The mixture A₅B₅C in a two-dimensional trap, with Gaussian forces

Five bosons A of mass 1, five bosons B of mass 4 and one particle C of mass 1 move in ℝ², each with p²/2m + ½mx² (ħ = ω = 1). A pair at distance r has V = −exp(−r²) for AA, V = −0.5 exp(−r²) for AB, V = −1.5 exp(−r²) for AC, V = exp(−r²) for BB and V = 0.5 exp(−r²) for BC. E is the ground-state energy.

Bounds, including those on the pairs' levels, are rounded outwards (lower ones down, upper ones up). The gap and percentages come from the printed numbers.

The total mass is 5 + 20 + 1 = 26. Post's identity makes H − 1 a sum of pair terms ½wp² + ½kr² + V, with k = mm′/26 and w = (m + m′)²/(26mm′). Bazley's projection certifies their levels.
pair | number | k | w | √(wk) | first order | level ≥
AA | 10 | 1/26 | 2/13 | 0.07692 | 0.0769 − 0.3333 | −0.5174
AB | 25 | 2/13 | 25/104 | 0.1923 | 0.1923 − 0.2222 | −0.0710
AC | 5 | 1/26 | 2/13 | 0.07692 | 0.0769 − 0.5000 | −0.8941
BB | 10 | 8/13 | 2/13 | 0.3077 | 0.3077 + 0.6667 | 0.8585
BC | 5 | 2/13 | 25/104 | 0.1923 | 0.1923 + 0.2222 | 0.3654
So E ≥ 1 − 10 × 0.5174 − 25 × 0.0710 − 5 × 0.8941 + 10 × 0.8585 + 5 × 0.3654 = −0.0075.

The internal kinetic energy of A₅ and B₅ can be reshared, since any normalized mix of pᵢ − P/N, pⱼ − P′/N′ and two species' relative momentum is conjugate to r, with P and P′ their total momenta. A share s from N bosons of total mass M gives like pairs w = 4s/M, and n unlike pairs √w = Σ√(s(N − 1)²/Mn) + √((M + M′)²/26MM′n). A gives 0.46 (was 5/26) to AA, 0.357 (was 10/13) to AB and 0.183 (was 1/26) to AC; B gives 0.72 (was 5/26) to AB, 0.261 (was 10/13) to BB and 0.019 (was 1/26) to BC (0.77 s to optimize).
pair | w, rounded down | √(wk) | first order | level ≥
AA | 0.46 × 4/5 ≥ 0.36800 | 0.1190 | 0.1190 − 0.2443 | −0.3200
AB | [√(0.357 × 16/125) + √(0.72 × 4/125) + √(1/104)]² ≥ 0.21493 | 0.1818 | 0.1818 − 0.2292 | −0.0899
AC | [√(0.183 × 16/25) + √(18/325)]² ≥ 0.33358 | 0.1133 | 0.1133 − 0.3802 | −0.6634
BB | 0.261 × 1/5 ≥ 0.052200 | 0.1792 | 0.1792 + 0.7744 | 0.7893
BC | [√(0.019 × 4/25) + √(441/2600)]² ≥ 0.21807 | 0.1832 | 0.1832 + 0.2283 | 0.3592
Now E ≥ 1 − 10 × 0.3200 − 25 × 0.0899 − 5 × 0.6634 + 10 × 0.7893 + 5 × 0.3592 = 1.9245.

From above take exp(−½Σar²), with a = 0.2 for AA, 0.26 for AB, 0.27 for AC, 0.28 for BB and 0.1 for BC. A pair has ⟨r²⟩ = R and ⟨exp(−r²)⟩ = (1 + R)^(−1), where R is its resistance in a network of conductances a. Modes within A have stiffness 5 × 0.2 + 5 × 0.26 + 1 × 0.27 = 2.57 and within B have stiffness 5 × 0.26 + 5 × 0.28 + 1 × 0.1 = 2.8. Energies are rounded up.
pair | R | (1/2)a(1/m + 1/m′) | (1/2)kR | ⟨V⟩ | all such pairs
AA | 2/2.57 ≈ 0.7782 | 0.2000 | 0.0150 | −0.5623 | −3.4730
AB | (4/5)/2.57 + (4/5)/2.8 + 1/6.865 ≈ 0.7427 | 0.1625 | 0.0572 | −0.2869 | −1.6800
AC | (4/5)/2.57 + 1/1.8143 ≈ 0.8625 | 0.2700 | 0.0166 | −0.8053 | −2.5935
BB | 2/2.8 ≈ 0.7143 | 0.0700 | 0.2198 | 0.5834 | 8.7320
BC | (4/5)/2.8 + 1/1.618 ≈ 0.9038 | 0.0625 | 0.0696 | 0.2627 | 1.9740
With the centre of mass, E ≤ 3.9595.

So 1.9245 ≤ E ≤ 3.9595. The gap 2.0350 is 8.5% of the trial state's Σ|⟨V⟩| = 24.0, and resharing closed 49% of Post's. Gaussians of the unrounded widths overshoot the reshared levels by totals of 0.0914 for AA, 0.1225 for AB, 0.3404 for AC, 0.5044 for BB and 0.4687 for BC, leaving 0.5076 for the trial state's extra kinetic energy and rounding. Attraction wins, as E is below the free 11. Without the trap this state has internal energy −1.249 or less, so some of the atoms bind by themselves.

Changing only AB gives:
V for AB | A's share to AB | Post | reshared | upper
0.5 exp(−r²) | 0.084 | 10.902 | 13.947 | 16.169
−0.25 exp(−r²) | 0.267 | 3.517 | 5.643 | 7.440
−exp(−r²) | 0.489 | −8.025 | −6.105 | −3.635